The spinless Salpeter equation for two quarks of mass 5 GeV in a Song–Lin-type potential

In the continuum in three dimensions (ħ = c = 1, r in GeV⁻¹), H = 2√(p² + 25) + V(r), with V = −0.9/√r + 0.5√r. Bound the lowest level E for ℓ = 0, 1 and 3. Gaps are relative to the kinetic energy, without the rest mass.

Bounds are rounded outwards (lower ones down, upper ones up). Gaps and other percentages come from the printed numbers.

Two local substitutes for the root give lower bounds. One is Herbst's inequality, which in the sector ℓ is |p| ≥ C/r with C = 2Γ(ℓ/2 + 1)²/Γ(ℓ/2 + ½)². It's applied after √(p² + 25) ≥ s|p| + 5√(1 − s²) for any s in [0, 1]. The other uses that the square root is operator monotone: for any φ(r), 25 + p² ≥ M = 25 + φ′ + (2ℓ + 2)φ/r − φ², so H ≥ V + 2√M if M ≥ 0. From above, the root lies below each tangent (25 + p² + μ²)/(2μ), which gives a Schrödinger operator, and Ritz's method can take it exactly in momentum space. All bounds are proved in interval arithmetic. Brackets show the gap to the best bound on the other side.

For ℓ = 0, where the kinetic energy is about 0.389 (uncertified):
- With C = 2/π and s = 0.29, V + 0.58C/r ≥ −0.186, with its minimum at r ≈ 0.44, and the mass adds about 9.5703, so E ≥ 9.384 (121%).
- φ = 1.4 gives M = 2.8/r + 23.04 and E ≥ 9.742 (29%), tightest at r ≈ 0.73.
- φ = 0.77 + 2.01r/(2 + r) gives M = 1.54/r + 24.4071 + 6.03/(2 + r) − 3.0954r/(2 + r) − 2.01r/(2 + r)² − 4.0401r²/(2 + r)² and E ≥ 9.842 (3.3%), tightest at r ≈ 0.54 and 2.2.
- The best φ solves a Klein–Gordon problem: a validated node count shows 25 + p² ≥ max(9.85395 − V, 0)²/4, so E ≥ 9.85395 (0.19%).
- The nonrelativistic tangent μ = 5 adds 10 to the level of p²/5 + V, at most −0.129842, so E ≤ 9.87016 (4.2%).
- The tangent μ = 5.19 adds about 10.006956 to the level of p²/5.19 + V, at most −0.143683, so E ≤ 9.86328 (2.4%).
- The radial function e^(−1.5r) has ⟨V⟩ = −29√3 √π/160 ≈ −0.556434 and ⟨p²⟩ = 2.25, so Jensen's inequality would put its kinetic term below 10.440307. Its momentum density, ∝ p²/(p² + 2.25)⁴, gives about 10.421272, so E ≤ 9.86484 (2.8%).
- Polynomials of 4, 6 and 8 terms times e^(−3r) give E ≤ 9.8548486, 9.8546755 and 9.8546752 (1.6 s).
So 9.85395 ≤ E ≤ 9.8546752, a gap of 0.19%. The last Ritz step gained under 0.1% of that.

For ℓ = 1, where the kinetic energy is about 0.352 (uncertified):
- With C = π/2 and s = 0.26, V + 0.52C/r ≥ 0.4068, with its minimum at r ≈ 1.2, and the mass adds about 9.6561, so E ≥ 10.062 (65%).
- φ = 1.3 gives M = 5.2/r + 23.31 and E ≥ 10.226 (18%), tightest at r ≈ 1.5.
- φ = 1.9 − 1.365e^(−0.5r) gives M = 7.6/r + 21.39 − 5.46e^(−0.5r)/r + 5.8695e^(−0.5r) − 1.863225e^(−r) and E ≥ 10.2868 (0.72%), tightest at r ≈ 0.93 and 2.1.
- The best φ gives E ≥ 10.28922 (0.030%).
- The nonrelativistic tangent μ = 5 adds 10 to the level of p²/5 + V, at most 0.298882, so E ≤ 10.29889 (2.7%).
- The tangent μ = 5.17 adds about 10.005590 to the level of p²/5.17 + V, at most 0.287428, so E ≤ 10.29302 (1.1%).
- The radial function r e^(−1.4r) has ⟨V⟩ = −27√70 √π/5120 ≈ −0.078202 and ⟨p²⟩ = 1.96, so Jensen's inequality would put its kinetic term below 10.384604. Its momentum density, ∝ p⁴/(p² + 1.96)⁶, gives about 10.377034, so E ≤ 10.29884 (2.7%).
- Polynomials of 4, 6 and 8 terms times r e^(−3r) give E ≤ 10.292659, 10.289338 and 10.289327 (1.8 s).
So 10.28922 ≤ E ≤ 10.289327, a gap of 0.030%. The last Ritz step gained 10% of that.

For ℓ = 3, where the kinetic energy is about 0.360 (uncertified):
- With C = 9π/8 and s = 0.26, V + 0.52C/r ≥ 0.9545, with its minimum at r ≈ 2.7, and the mass adds about 9.6561, so E ≥ 10.610 (34%).
- φ = 1.3 gives M = 10.4/r + 23.31 and E ≥ 10.695 (11%), tightest at r ≈ 2.9.
- φ = 2.85 − 12.335/(5 + r) gives M = 22.8/r + 16.8775 − 98.68/(r(5 + r)) + 70.3095/(5 + r) − 139.817225/(5 + r)² and E ≥ 10.73271 (0.13%), tightest at r ≈ 1.9 and 3.7.
- The best φ gives E ≥ 10.733162 (0.0070%).
- The nonrelativistic tangent μ = 5 adds 10 to the level of p²/5 + V, at most 0.7413195, so E ≤ 10.741320 (2.3%).
- The tangent μ = 5.18 adds about 10.0062548 to the level of p²/5.18 + V, at most 0.7288651, so E ≤ 10.735120 (0.54%).
- The radial function r³ e^(−1.4r) has ⟨V⟩ ≈ 0.3598659 and ⟨p²⟩ = 1.96, so Jensen's inequality would put its kinetic term below 10.3846040. Its momentum density, ∝ p⁸/(p² + 1.96)¹⁰, gives about 10.3809515, so E ≤ 10.740818 (2.1%).
- Polynomials of 4, 6 and 8 terms times r³ e^(−2r) give E ≤ 10.73328110, 10.73318803 and 10.73318722 (2.0 s).
So 10.733162 ≤ E ≤ 10.73318722, a gap of 0.0070%. The last Ritz step gained 3.2% of that.

The step from ℓ = 0 to ℓ = 1 is therefore between 0.43454 and 0.43538 GeV.